The order of levels in a three-term power-law potential in three dimensions

(a) A particle in three dimensions has H = −∇² + V with V = 2r² − 9r − 4/r (ħ²/2m = 1). Let E(n, ℓ) be the level with n radial nodes and angular momentum ℓ ≥ 0. Place E(1, 1) among the nodeless levels E(0, ℓ).
(b) As in (a), with V = 2r² − 9r − 10/r.

Bounds are rounded outwards (lower ones down, upper ones up). Percentages come from the rounded numbers as printed.

(a) Sector ℓ = 1. Writing ψ = rYf(r), with Y a spherical harmonic, makes f a radial function in 5 dimensions, with ∇²f = f″ + 4f′/r and weight r⁴. The isotonic potential V₀ = 4r²/9 − 11/(16r²) has levels eₙ = (2/3)(4n + 9/2). Since
  r²(V − V₀ + 115/8) = 14r⁴/9 − 9r³ + 115r²/8 − 4r + 11/16 = (r − 11/4)²[(14/9)(r − 1/7)² + 47/1386] + (10/99)(r − 11/8)² ≥ 0
min–max gives E(1, 1) ≥ 17/3 − 115/8 = −209/24.

Take φ = r⁴ e^(−3r) and the orthogonal χ = (r − 13/6)φ. Matrix elements are taken as (g, Hh) = ∫(g′h′ + Vgh). Averaging over the normalized φ², ⟨rⁿ⁺¹⟩/⟨rⁿ⟩ = (n + 13)/6, so ⟨1/r²⟩ = 3/11, ⟨1/r⟩ = 1/2, ⟨r⟩ = 13/6, ⟨r²⟩ = 91/18, ⟨r³⟩ = 455/36 and ⟨r⁴⟩ = 910/27. Then
  (φ, Hφ) = ⟨2r² − 9r + 9 − 28/r + 16/r²⟩ = 91/9 − 39/2 + 9 − 14 + 48/11 = −1985/198
  (φ, Hχ) = ⟨2r³ − 40r²/3 + 57r/2 − 101/2 + 242/(3r) − 104/(3r²)⟩ = 455/18 − 1820/27 + 247/4 − 101/2 + 121/3 − 104/11 = −1/1188
  (χ, Hχ) = ⟨2r⁴ − 53r³/3 + 1033r²/18 − 461r/4 + 2419/12 − 1963/(9r) + 676/(9r²)⟩ = 1820/27 − 24115/108 + 94003/324 − 5993/24 + 2419/12 − 1963/18 + 676/33 = −17411/7128
  ‖χ‖² = ⟨r² − 13r/3 + 169/36⟩ = 91/18 − 169/18 + 169/36 = 13/36
The Ritz values solve (E + 1985/198)(E + 17411/2574) = 1/509652, so E(0, 1) ≤ −10804/1287 − √((1399/858)² + 1/509652) < −10.025 and E(1, 1) ≤ −10804/1287 + √((1399/858)² + 1/509652) < −6.764.

Sector ℓ = 2, where ψ = r²f(r) times a harmonic and the weight is r⁶. The state f = e^(−a²r²/2) has ⟨rⁿ⁺²⟩/⟨rⁿ⟩ = (n + 7)/(2a²) and ⟨r⟩ = 16/(5√π·a), and kinetic energy 7a²/2. So ⟨H⟩ = 7a²/2 + 7/a² − 144/(5√π·a) − 64a/(15√π), which has a minimum near a = 0.775, and a = 3/4 gives E(0, 2) ≤ 63/32 + 112/9 − 192/(5√π) − 16/(5√π) < −9.057.

Sector ℓ = 4, where ψ = r⁴f(r) times a harmonic and the weight is r¹⁰. Here H ≥ inf U with U = V + div W − W² and div W = W′ + 10W/r. For W = 13r/10 − 23/10 + 17/(10r),
  div W = 143/10 − 23/r + 153/(10r²) and W² = 169r²/100 − 299r/50 + 971/100 − 391/(50r) + 289/(100r²)
  U = 31r²/100 − 151r/50 + 459/100 − 959/(50r) + 1241/(100r²)
  r²(U + 269/40) = 31r⁴/100 − 151r³/50 + 2263r²/200 − 959r/50 + 1241/100 = (r − 2)²[(31/100)(r − 3)² + 2r/25 + 3/88] + (36/275)(r − 35/12)² ≥ 0
so E(0, 4) ≥ −269/40 = −6.725.

So E(0, 2) < E(1, 1) < E(0, 4), with −8.709 ≤ E(1, 1) ≤ −6.764, a width of 67% of its numerical height above E(0, 1). These bounds don't place E(0, 3). Numerically (uncertified), E(1, 1) ≈ −7.2155, E(0, 1) ≈ −10.1300, E(0, 2) ≈ −9.1524, E(0, 3) ≈ −7.9893 and E(0, 4) ≈ −6.6849.

(b) Sector ℓ = 1. Writing ψ = rYf(r), with Y a spherical harmonic, makes f a radial function in 5 dimensions, with ∇²f = f″ + 4f′/r and weight r⁴. The isotonic potential V₀ = 4r²/9 − 275/(144r²) has levels eₙ = (2/3)(4n + 19/6). Since
  r²(V − V₀ + 248/15) = 14r⁴/9 − 9r³ + 248r²/15 − 10r + 275/144 = (14/9)(r² − 81r/28 + 11/10)² + (1/11)(r − 11/20)² + 13r²/5544 ≥ 0
min–max gives E(1, 1) ≥ 43/9 − 248/15 = −529/45.

Take φ = r^(3/2) e^(−5r/2) and the orthogonal χ = (r − 8/5)φ. Averaging over the normalized φ², ⟨rⁿ⁺¹⟩/⟨rⁿ⟩ = (n + 8)/5, so ⟨1/r²⟩ = 25/42, ⟨1/r⟩ = 5/7, ⟨r⟩ = 8/5, ⟨r²⟩ = 72/25, ⟨r³⟩ = 144/25 and ⟨r⁴⟩ = 1584/125. Then
  (φ, Hφ) = ⟨2r² − 9r + 25/4 − 35/(2r) + 9/(4r²)⟩ = 144/25 − 72/5 + 25/4 − 25/2 + 75/56 = −18971/1400
  (φ, Hχ) = ⟨2r³ − 61r²/5 + 413r/20 − 30 + 127/(4r) − 18/(5r²)⟩ = 288/25 − 4392/125 + 826/25 − 30 + 635/28 − 15/7 = −141/3500
  (χ, Hχ) = ⟨2r⁴ − 77r³/5 + 4017r²/100 − 3277r/50 + 345/4 − 284/(5r) + 144/(25r²)⟩ = 3168/125 − 11088/125 + 72306/625 − 13108/125 + 345/4 − 284/7 + 24/7 = −59977/17500
  ‖χ‖² = ⟨r² − 16r/5 + 64/25⟩ = 72/25 − 128/25 + 64/25 = 8/25
The Ritz values solve (E + 18971/1400)(E + 59977/5600) = 19881/3920000, so E(0, 1) ≤ −135861/11200 − √((15907/11200)² + 19881/3920000) < −13.55 and E(1, 1) ≤ −135861/11200 + √((15907/11200)² + 19881/3920000) < −10.70.

Sector ℓ = 2, where ψ = r²f(r) times a harmonic and the weight is r⁶. The state f = e^(−a²r²/2) has ⟨rⁿ⁺²⟩/⟨rⁿ⟩ = (n + 7)/(2a²) and ⟨r⟩ = 16/(5√π·a), and kinetic energy 7a²/2. So ⟨H⟩ = 7a²/2 + 7/a² − 144/(5√π·a) − 32a/(3√π), which has a minimum near a = 0.861, and a = 5/6 gives E(0, 2) ≤ 175/72 + 252/25 − 864/(25√π) − 80/(9√π) < −12.00.

Sector ℓ = 3, where ψ = r³f(r) times a harmonic and the weight is r⁸. Here H ≥ inf U with U = V + div W − W² and div W = W′ + 8W/r. For W = 5r/4 − 2 + 11/(6r),
  div W = 45/4 − 16/r + 77/(6r²) and W² = 25r²/16 − 5r + 103/12 − 22/(3r) + 121/(36r²)
  U = 7r²/16 − 4r + 8/3 − 56/(3r) + 341/(36r²)
  r²(U + 3049/288) = 7r⁴/16 − 4r³ + 3817r²/288 − 56r/3 + 341/36 = (r − 3/2)²[(7/16)(r − 43/14)² + 5/63] + 17/2304 ≥ 0
so E(0, 3) ≥ −3049/288 > −10.59.

So E(0, 2) < E(1, 1) < E(0, 3), with −11.76 ≤ E(1, 1) ≤ −10.70, a width of 41% of its numerical height above E(0, 1). Numerically (uncertified), E(1, 1) ≈ −11.150, E(0, 1) ≈ −13.757, E(0, 2) ≈ −12.026 and E(0, 3) ≈ −10.548.